Testing eleven moments of four fermion modes

The c are fermion operators, and n = c†c. Does any state have these means?
  (a) ⟨n₁⟩ = 0.5, ⟨n₂⟩ = 1, ⟨n₄⟩ = 0.15, ⟨n₁n₃⟩ = 0.35, ⟨n₁n₄⟩ = 0, ⟨n₃n₄⟩ = 0.15, ⟨n₁c†₂c₄⟩ = 0.2, ⟨n₂c†₁c₄⟩ = −0.3, ⟨n₄c†₁c₂⟩ = −0.1, ⟨n₄c†₁c₃⟩ = 0, ⟨c†₁c†₂c₄c₃⟩ = −0.15
  (b) ⟨n₁⟩ = 0.9, ⟨n₂⟩ = 0.85, ⟨n₄⟩ = 0.1, ⟨n₁n₃⟩ = 0.05, ⟨n₁n₄⟩ = 0.05, ⟨n₃n₄⟩ = 0.05, ⟨n₁c†₂c₄⟩ = −0.2, ⟨n₂c†₁c₄⟩ = 0, ⟨n₄c†₁c₂⟩ = 0, ⟨n₄c†₁c₃⟩ = −0.05, ⟨c†₁c†₂c₄c₃⟩ = 0.2
  (c) ⟨n₁⟩ = 0.64, ⟨n₂⟩ = 0.7, ⟨n₄⟩ = 0.84, ⟨n₁n₃⟩ = 0.06, ⟨n₁n₄⟩ = 0.64, ⟨n₃n₄⟩ = 0.2, ⟨n₁c†₂c₄⟩ = 0.16, ⟨n₂c†₁c₄⟩ = 0.1, ⟨n₄c†₁c₂⟩ = 0.1, ⟨n₄c†₁c₃⟩ = 0.2, ⟨c†₁c†₂c₄c₃⟩ = −0.3
  (d) ⟨n₁⟩ = 0.1, ⟨n₂⟩ = 0.1, ⟨n₄⟩ = 1, ⟨n₁n₃⟩ = 0.05, ⟨n₁n₄⟩ = 0.05, ⟨n₃n₄⟩ = 0.5, ⟨n₁c†₂c₄⟩ = 0.2, ⟨n₂c†₁c₄⟩ = 0, ⟨n₄c†₁c₂⟩ = 0.05, ⟨n₄c†₁c₃⟩ = 0.2, ⟨c†₁c†₂c₄c₃⟩ = 0

(a) For A = x₁·n₁c₄ + x₂·c†₁c₄c₃ + x₃·n₂c₁ + x₄·n₄c₂ with real x, every state has ⟨A†A + AA†⟩ = xᵀMx ≥ 0 (the T2 condition). Here Mᵢⱼ is the real part of ⟨Oᵢ†Oⱼ + OⱼOᵢ†⟩, for the operators O in A. The given means are real, so the adjoint of each operator has the same mean:
  M₁₁ = ⟨n₁⟩; M₁₂ = −⟨n₄c†₁c₃⟩; M₁₃ = −⟨n₂c†₁c₄⟩; M₁₄ = −⟨n₁c†₂c₄⟩
  M₂₂ = ⟨n₁⟩ − ⟨n₁n₃⟩ − ⟨n₁n₄⟩ + ⟨n₃n₄⟩; M₂₃ = 0; M₂₄ = ⟨c†₁c†₂c₄c₃⟩
  M₃₃ = ⟨n₂⟩; M₃₄ = −⟨n₄c†₁c₂⟩
  M₄₄ = ⟨n₄⟩
With the given numbers, M = [[0.5, 0, 0.3, −0.2], [0, 0.3, 0, −0.15], [0.3, 0, 1, 0.1], [−0.2, −0.15, 0.1, 0.15]]. No principal 2 × 2 minor is negative. Completing squares,
  20xᵀMx = (3/2)(2x₂ − x₄)² + (1/6)(−8x₁ + 4x₃ + 3x₄)² + (1/39)(17x₁ + 26x₃)² − (105/13)x₁².

The squared forms are independent, so a negative coefficient makes xᵀMx negative for some x, and no state has these means. For example, A = 2n₁c₄ − n₂c₁ + 3n₄c₂ + c†₁c₄c₃ demands 5⟨n₁⟩ + ⟨n₂⟩ + 9⟨n₄⟩ − ⟨n₁n₃⟩ − ⟨n₁n₄⟩ + ⟨n₃n₄⟩ − 12⟨n₁c†₂c₄⟩ + 4⟨n₂c†₁c₄⟩ + 6⟨n₄c†₁c₂⟩ − 4⟨n₄c†₁c₃⟩ + 6⟨c†₁c†₂c₄c₃⟩ ≥ 0, but 5·0.5 + 1 + 9·0.15 − 0.35 + 0.15 − 12·0.2 + 4·(−0.3) + 6·(−0.1) + 6·(−0.15) = −0.45.

(b) With the given numbers, M = [[0.9, 0.05, 0, 0.2], [0.05, 0.85, 0, 0.2], [0, 0, 0.85, 0], [0.2, 0.2, 0, 0.1]]. Completing squares,
  20xᵀMx = 17x₃² + 2(2x₁ + 2x₂ + x₄)² + (1/9)(−7x₁ + 9x₂)² + (41/9)x₁².

No square has a negative coefficient, which proves nothing by itself. But the means are those of 4|1100⟩ − |1010⟩ − |1001⟩ + |0110⟩ + |0011⟩ (created in the order of the modes), of squared norm 20.

(c) With the given numbers, M = [[0.64, −0.2, −0.1, −0.16], [−0.2, 0.14, 0, −0.3], [−0.1, 0, 0.7, −0.1], [−0.16, −0.3, −0.1, 0.84]]. Completing squares,
  50xᵀMx = (1/7)(−10x₁ + 7x₂ − 15x₄)² + (5/7)(−x₁ + 7x₃ − x₄)² + (1/448)(−211x₁ + 64x₄)² − (36905/448)x₁².

No state has these means: A = n₁c₄ + n₄c₂ + 2c†₁c₄c₃ demands 5⟨n₁⟩ + ⟨n₄⟩ − 4⟨n₁n₃⟩ − 4⟨n₁n₄⟩ + 4⟨n₃n₄⟩ − 2⟨n₁c†₂c₄⟩ − 4⟨n₄c†₁c₃⟩ + 4⟨c†₁c†₂c₄c₃⟩ ≥ 0, but 5·0.64 + 0.84 − 4·0.06 − 4·0.64 + 4·0.2 − 2·0.16 − 4·0.2 + 4·(−0.3) = −0.28.

(d) With the given numbers, M = [[0.1, −0.2, 0, −0.2], [−0.2, 0.5, 0, 0], [0, 0, 0.1, −0.05], [−0.2, 0, −0.05, 1]]. Completing squares,
  20xᵀMx = (1/2)(2x₃ − x₄)² + (2/5)(−2x₁ + 5x₂)² + (2/5)(x₁ − 10x₄)² − (41/2)x₄².

No state has these means: A = 4n₁c₄ + n₄c₂ + c†₁c₄c₃ demands 17⟨n₁⟩ + ⟨n₄⟩ − ⟨n₁n₃⟩ − ⟨n₁n₄⟩ + ⟨n₃n₄⟩ − 8⟨n₁c†₂c₄⟩ − 8⟨n₄c†₁c₃⟩ + 2⟨c†₁c†₂c₄c₃⟩ ≥ 0, but 17·0.1 + 1 − 0.05 − 0.05 + 0.5 − 8·0.2 − 8·0.2 = −0.1.